Closed-form bounds for a benzenoid C₃₄H₂₀ hydrocarbon of eight rings in the Hubbard model

The molecule is C₃₄H₂₀, with the SMILES c1ccc2c(c1)ccc1cc3c4ccccc4c4c(ccc5ccc6ccccc6c54)c3cc12. Its 34 carbons, numbered in that order, have one π orbital each, and the 41 bonds are 1–2–3–4–5–6, 7–8–…–31, 32–33–34, 1–6, 4–34, 5–7, 9–34, 11–32, 12–17, 18–31, 19–32, 22–31 and 25–30. The Hamiltonian is H = −t Σ hᵢⱼ + U Σ nᵢ↑nᵢ↓, where hᵢⱼ = Σσ (c†ᵢσ cⱼσ + h.c.) hops along a bond. Here t = 1 and U = 6, so energies are in units of t.

We bracket E₀, the lowest energy of this finite lattice model with 34 π electrons, from the bond graph and its spectrum. Working figures are rounded, while bounds come from interval arithmetic.

Bounds are rounded outwards (lower ones down, upper ones up), and working figures to the nearest. Gaps and percentages come from the printed bounds.

The graph is bipartite, with the 17 atoms 1, 3, 5, 8, 10, 12, 14, 16, 18, 20, 22, 24, 26, 28, 30, 32 and 34 on one sublattice and 17 on the other, so by Lieb's theorem the ground state has spin 0. Its adjacency matrix A has no zero eigenvalues, and the eigenvalues are ±x, where y = x² solves y¹⁷ − 41y¹⁶ + 758y¹⁵ − … − 3136 = 0. So x = 2.6180, 2.4314, 2.2741, 1.9606, 1.9323, 1.6694, 1.5198, 1.4142, 1.3578, 1.2743, 1.1384, 1.0809, 0.9238, 0.7395, 0.6789, 0.6097 and 0.4727. Dropping the repulsion gives E₀ ≥ −2Σx ≥ −48.192.

Langer and Mattis's bound splits H − 51 by spin, into two copies of Tσ + 1.5Σsᵢ(nᵢσ − ½), where Tσ is one spin's hopping and sᵢ = 2nᵢ,−σ − 1 = ±1 is conserved. With s the diagonal matrix of those signs, each is at least −½tr√(A² + 2.25 − 1.5(As + sA)). Changing sign on one sublattice reverses only the last term, so by concavity it can be dropped:
E₀ ≥ 51 − tr√(A² + 2.25) ≈ 51 − 2(3.0173 + 2.8569 + 2.7242 + 2.4686 + 2.4462 + 2.2443 + 2.1354 + 2.0615 + 2.0233 + 1.9682 + 1.8831 + 1.8489 + 1.7616 + 1.6724 + 1.6465 + 1.6192 + 1.5727) = −20.9006, and the certified bound is E₀ ≥ −20.901.

Counting closed walks avoids the eigenvalues. From tr A² = 82, Jensen's inequality gives E₀ ≥ 51 − 34√(41/17 + 2.25) ≥ −22.410. The graph has 41 bonds, 62 two-bond paths, 96 three-bond paths, 14 three-armed stars and eight 6-cycles, so tr A⁴ = 2×41 + 4×62 = 330 and tr A⁶ = 2×41 + 12×62 + 6×96 + 12×14 + 12×8 = 1666. The Gauss rule with these moments of y = x² has nodes at the roots of 281y² − 1849y + 1732, 1.1312 and 5.4489, with weights 23.9160 and 10.0840. It can only overestimate √(y + 2.25), whose fourth derivative is negative, so E₀ ≥ −20.957, which recovers 96% of the 1.509 that Jensen lost.

For upper bounds, let the two spins fill the negative levels of −A with opposite staggered potentials ±Δ. At Δ = 2.6, with ω = √(x² + Δ²), each eigenvalue ±x contributes −x²/ω to the hopping energy and Δ/ω to the total staggered moment.

x | eigenvalues | ω | x²/ω | Δ/ω
2.6180 | 2 | 3.690 | 1.857 | 0.705
2.4314 | 2 | 3.560 | 1.661 | 0.730
2.2741 | 2 | 3.454 | 1.497 | 0.753
1.9606 | 2 | 3.256 | 1.181 | 0.799
1.9323 | 2 | 3.239 | 1.153 | 0.803
1.6694 | 2 | 3.090 | 0.902 | 0.841
1.5198 | 2 | 3.012 | 0.767 | 0.863
1.4142 | 2 | 2.960 | 0.676 | 0.878
1.3578 | 2 | 2.933 | 0.629 | 0.886
1.2743 | 2 | 2.895 | 0.561 | 0.898
1.1384 | 2 | 2.838 | 0.457 | 0.916
1.0809 | 2 | 2.816 | 0.415 | 0.923
0.9238 | 2 | 2.759 | 0.309 | 0.942
0.7395 | 2 | 2.703 | 0.202 | 0.962
0.6789 | 2 | 2.687 | 0.172 | 0.968
0.6097 | 2 | 2.671 | 0.139 | 0.973
0.4727 | 2 | 2.643 | 0.085 | 0.984

The hopping energy is −25.326, and the moment per atom is m = 0.8720. Each atom's double occupancy is (1 − mᵢ²)/4, and uneven moments only lower the total, so this spin-density wave's repulsion is at most 51(1 − m²) ≈ 12.220, and E₀ ≤ −13.106. A self-consistent unrestricted determinant reaches −13.131, with |n↑ − n↓| = 0.89 (1, 2, 3, 6, 7, 8, 10, 13, 14, 15, 16, 20, 21, 23, 24, 26, 27, 28, 29, 33), 0.85 (18, 31) and 0.84 (4, 5, 9, 11, 12, 17, 19, 22, 25, 30, 32, 34) on the atoms in brackets.

A product of singlets puts the six-electron ground state on the hexagons {1, 2, 3, 4, 5, 6}, {9, 10, 11, 32, 33, 34}, {12, 13, 14, 15, 16, 17}, {18, 19, 20, 21, 22, 31} and {25, 26, 27, 28, 29, 30} (at most −2.6485 each) and the two-electron one on 7–8 and 23–24 (3 − √13 = −0.6056 each). The other nine bonds average to zero, so E₀ ≤ −14.453.

With the product of singlets, −20.901 ≤ E₀ ≤ −14.453, a gap of 45% of that state's binding energy from separate atoms. Redoing the closed-form constructions at other U, with Δ retuned (to 0, the free determinant, for U ≤ 2), gives:

U | E₀ ≥ | ≤ spin-density wave | ≤ product of singlets | gap to the best of these
0.5 | −44.178 | −43.941 | −39.907 | 0.54%
1 | −40.621 | −39.691 | −36.128 | 2.3%
2 | −34.702 | −31.191 | −29.519 | 11%
4 | −26.350 | −18.780 | −20.000 | 32%
8 | −17.154 | −10.004 | −11.184 | 53%
16 | −9.690 | −5.092 | −5.793 | 67%